Ising network of six spins with a mode that reaches one spin

With Pauli matrices X, Y, Z, and no cut-off on the quanta, whose energy is the unit,
H = h + a†a + gV(a + a†), g = 2,
h = 0.5(Z₁ + Z₂ + Z₃ + Z₄ + Z₅ + Z₆) + Z₁Z₂ + Z₁Z₃ + Z₁Z₄ + Z₂Z₃ + Z₂Z₄ + Z₂Z₅ + Z₂Z₆ + Z₃Z₄ + Z₃Z₅ + Z₃Z₆ + Z₄Z₅ + Z₄Z₆,
V = X₄.
Enclose the lowest energy E.

Bounds, which may include a small safety margin, are rounded outwards (lower ones down, upper ones up). Gaps come from the printed numbers.

h has the lowest level −6.000. With |A|² = A†A, dropping |a + gV|² leaves h − 4V² ≥ −10.000, where
V² = 1.
The bound ignores the commutators
C = [h, V] = iY₄ + 2i(Z₁Y₄ + Z₂Y₄ + Z₃Y₄ + Y₄Z₅ + Y₄Z₆),
D = [V, C] = −2Z₄ − 4(Z₁Z₄ + Z₂Z₄ + Z₃Z₄ + Z₄Z₅ + Z₄Z₆),
C†C = 21 + 4(Z₁ + Z₂ + Z₃ + Z₅ + Z₆) + 8(Z₁Z₂ + Z₁Z₃ + Z₁Z₅ + Z₁Z₆ + Z₂Z₃ + Z₂Z₅ + Z₂Z₆ + Z₃Z₅ + Z₃Z₆ + Z₅Z₆).

Eigenstates have ⟨[H, Va]⟩ = ⟨(C − V)a − gV²⟩ = 0. Adding cg times this and its adjoint turns the square into |a + g(1 − c)V − gcC|², and leaves h − g²[(1 + c²)V² − c(1 − c)D + c²C†C]. Its lowest level, a lower bound on E for any c, is at least −9.847 at c = 0.02, −9.775 at 0.03, −9.641 at 0.05, −9.801 at 0.1 and −11.641 at 0.15 (near the best of eleven values tried, 10 ms in all). For c = 0.05 the operator is
h − 4.01V² + 0.19D − 0.01C†C = −4.22 + 0.46(Z₁ + Z₂ + Z₃ + Z₅ + Z₆) + 0.12Z₄ + 0.92(Z₁Z₂ + Z₁Z₃ + Z₂Z₃ + Z₂Z₅ + Z₂Z₆ + Z₃Z₅ + Z₃Z₆) + 0.24(Z₁Z₄ + Z₂Z₄ + Z₃Z₄ + Z₄Z₅ + Z₄Z₆) − 0.08(Z₁Z₅ + Z₁Z₆ + Z₅Z₆).

The adiabatic bound works with the coordinate q = (a + a†)/2 instead. The zero-point energy of an oscillator of frequency κ gives a†a ≥ (1 − κ²)q² − (1 − κ)/2, and what is left can be minimized at each q. The lowest level of h + 4qV is concave in q, so it lies above its chords, and its slope is at most 4 in size. At q = 0, ±0.4, …, ±2.4 it is at least −6.001, −7.177, −8.739, −10.326, −11.92, −13.516, −15.114. With κ = 0.05 the worst piece is −5.526 − 3.995q + 0.9975q² − 0.475, at q ≈ 2.003, so E ≥ −10.002. A finer and wider grid gives −10.001 at κ = 0.05, and a coherent state at q = 2 gives E ≤ −9.515.

Ritz gives −7.236 with 1 quantum, −7.999 with 2, −8.896 with 4, −9.456 with 8 and −9.516922 with 16. From below, E ≥ x if every 64×64 pivot Fₙ = h + n − x − (n + 1)g²VFₙ₊₁⁻¹V is positive, where a completed square shows Fₙ ≥ n/2 for large n. With that and Ritz at 37 quanta, E is in [−9.5169337, −9.5169336] (90 ms). Relative to the shift from h's level (≈ 3.52) the gaps are 14% (square), 3.5% (commutator) and 14% (adiabatic).

uncertified means | h | D | C†C
lowest level at c = 0 | −6.00 | 4.00 | 5.00
at c = 0.05 | −6.00 | 2.00 | 1.00
Ritz state, with ⟨a†a⟩ ≈ 4.0 | −5.53 | 0.13 | 1.00

As g varies, with the lower bounds on the left:
g | square | commutator (c) | adiabatic (κ) | E | coherent state
0.5 | −6.250 | −6.188 (0.25) | −6.251 (0.6) | [−6.134, −6.133] | −5.999
1 | −7.000 | −6.751 (0.25) | −7.001 (0.25) | [−6.648, −6.647] | −6.562
1.5 | −8.250 | −7.891 (0.1) | −8.251 (0.1) | [−7.788, −7.787] | −7.777
2 | −10.000 | −9.641 (0.05) | −10.001 (0.05) | [−9.517, −9.516] | −9.515
3 | −15.000 | −14.541 (0.03) | −15.005 (0.05) | [−14.508, −14.507] | −14.506
4 | −22.000 | −21.641 (0.02) | −22.004 (0) | [−21.504, −21.503] | −21.503